Bound states of a network with six attractive vertices and one lead

The wires are BC, DE, GL, HI, JM, MN of length 1; AB, CD, DF, EH, FG, FN, GJ, IL, JK, KL, KN of length 2. A half-infinite lead starts at E. A continuous ψ has the energy ∫ψ′² + Σαψ(vertex)², with α = −1 at B, C and D; α = −1/2 at H, J and M; α = 0 at A, E, K and N; α = 1 at G, I and L; α = 2 at F. Count the levels λ = −κ² below the continuum, and bound them.

Bounds on λ and κ are rounded outwards (lower ones down, upper ones up), and for the supersolution κ coth κℓ is rounded down and κ/sinh κℓ up. Percentages and factors come from the printed bounds, and are rounded up.

For given vertex values, named after the vertices, the least energy is approached with ψ linear on the wires and nearly constant on the leads:

A²/2 + B²/2 + C²/2 + D² + 3E²/2 + 7F²/2 + 3G² + H² + 5I²/2 + 3J²/2 + 3K²/2 + 3L² + 3M²/2 + 2N² − AB − 2BC − CD − 2DE − DF − EH − FG − FN − GJ − 2GL − 2HI − IL − JK − 2JM − KL − KN − 2MN
= (1/2)(A − B)² + (1/2)(C − 2B − D)² − 2(B + D/2)² + (D − E − F/2)² + (1/2)(E − F − H)² + (1/2)(H − F − 2I)² + (1/2)(I − 2F − L)² + (3/2)(M − 2J/3 − 2N/3)² + (1/4)(F − 2G − 4L − 2N)² + 2(G − J/4 − 3L/2 − N/2)² + (17/24)(J − 12K/17 − 18L/17 − 22N/17)² + (39/34)(K − 35L/39 − N)² − (301/39)(L + 429N/602)² + (1709/1204)N².

With two negative squares, there are exactly two negative levels.

Cutting every wire at its midpoint lowers all levels, and forcing ψ = 0 at a vertex's neighbours raises the lowest. Either way, each attractive vertex is left at the centre of a star, whose κ solves one equation.

vertex | cut star | pinned star
B, C | κ[tanh(κ/2) + tanh(κ)] = 1, κ ≤ 0.888 | unbound: Σ1/ℓ = 3/2 ≥ 1
D | κ[tanh(κ/2) + 2 tanh(κ)] = 1, κ ≤ 0.67 | unbound: Σ1/ℓ = 2 ≥ 1
H | κ[tanh(κ/2) + tanh(κ)] = 1/2, κ ≤ 0.602 | unbound: Σ1/ℓ = 3/2 ≥ 1/2
J | κ[tanh(κ/2) + 2 tanh(κ)] = 1/2, κ ≤ 0.461 | unbound: Σ1/ℓ = 2 ≥ 1/2
M | κ[2 tanh(κ/2)] = 1/2, κ ≤ 0.723 | unbound: Σ1/ℓ = 2 ≥ 1/2

So λ₁ ≥ −0.789. No pinned star binds, though the network does.

For given vertex values, the least energy plus κ²∫ψ² is a quadratic form. Its matrix Q has the diagonal α + κ×(leads) + Σκ coth κℓ and the off-diagonals −κ/sinh κℓ. At κ = 0.77, (κ coth κℓ, κ/sinh κℓ) is (1.190, 0.908) for ℓ = 1; (0.844, 0.347) for ℓ = 2. Rounded down and applied to (21, 50, 48, 11, 4, 1, 1, 2, 1, 1, 1, 1, 1, 1), Q gives

A: 0.844×21 − 0.347×50 = 0.374
B: 1.034×50 − 0.347×21 − 0.908×48 = 0.829
C: 1.034×48 − 0.908×50 − 0.347×11 = 0.415
D: 1.878×11 − 0.347×(48 + 1) − 0.908×4 = 0.023
E: 2.804×4 − 0.908×11 − 0.347×2 = 0.534
F: 4.532×1 − 0.347×(11 + 1 + 1) = 0.021
G: 3.878×1 − 0.347×(1 + 1) − 0.908×1 = 2.276
H: 1.534×2 − 0.347×4 − 0.908×1 = 0.772
I: 3.034×1 − 0.908×2 − 0.347×1 = 0.871
J: 2.378×1 − 0.347×(1 + 1) − 0.908×1 = 0.776
K: 2.532×1 − 0.347×(1 + 1 + 1) = 1.491
L: 3.878×1 − 0.908×1 − 0.347×(1 + 1) = 2.276
M: 1.880×1 − 0.908×(1 + 1) = 0.064
N: 2.878×1 − 0.347×(1 + 1) − 0.908×1 = 1.276

Such a positive vector with no negative row (a supersolution) makes Q positive semidefinite, so λ₁ ≥ −0.5929. In general Q has one negative pivot for each level below −κ². Take the pivots from A to N.

At κ = 0.761 they are 0.837, 0.878, 0.080, 0.348, 0.407, 2.12, 3.80, 0.932, 2.14, 2.33, 2.46, 3.52, 1.51, 2.15, and at 0.76 the negative one is E's −0.23, so −0.5792 ≤ λ₁ ≤ −0.5776.
At κ = 0.18 they are 0.521, 0.073, −13.0, 1.07, 0.789, 3.08, 2.98, 0.702, 1.12, 1.47, 1.40, 2.26, 0.746, 0.00069, and at 0.179 the negative ones are C's −13 and N's −0.0038, so −0.03240 ≤ λ₂ ≤ −0.03204.

Against those upper bounds, κ² of the deepest cut stars overstates the binding energies by at most 37% and a factor of 25, and the supersolution, with κ set just above the numerical ground state's, overstates the first by at most 2.7%.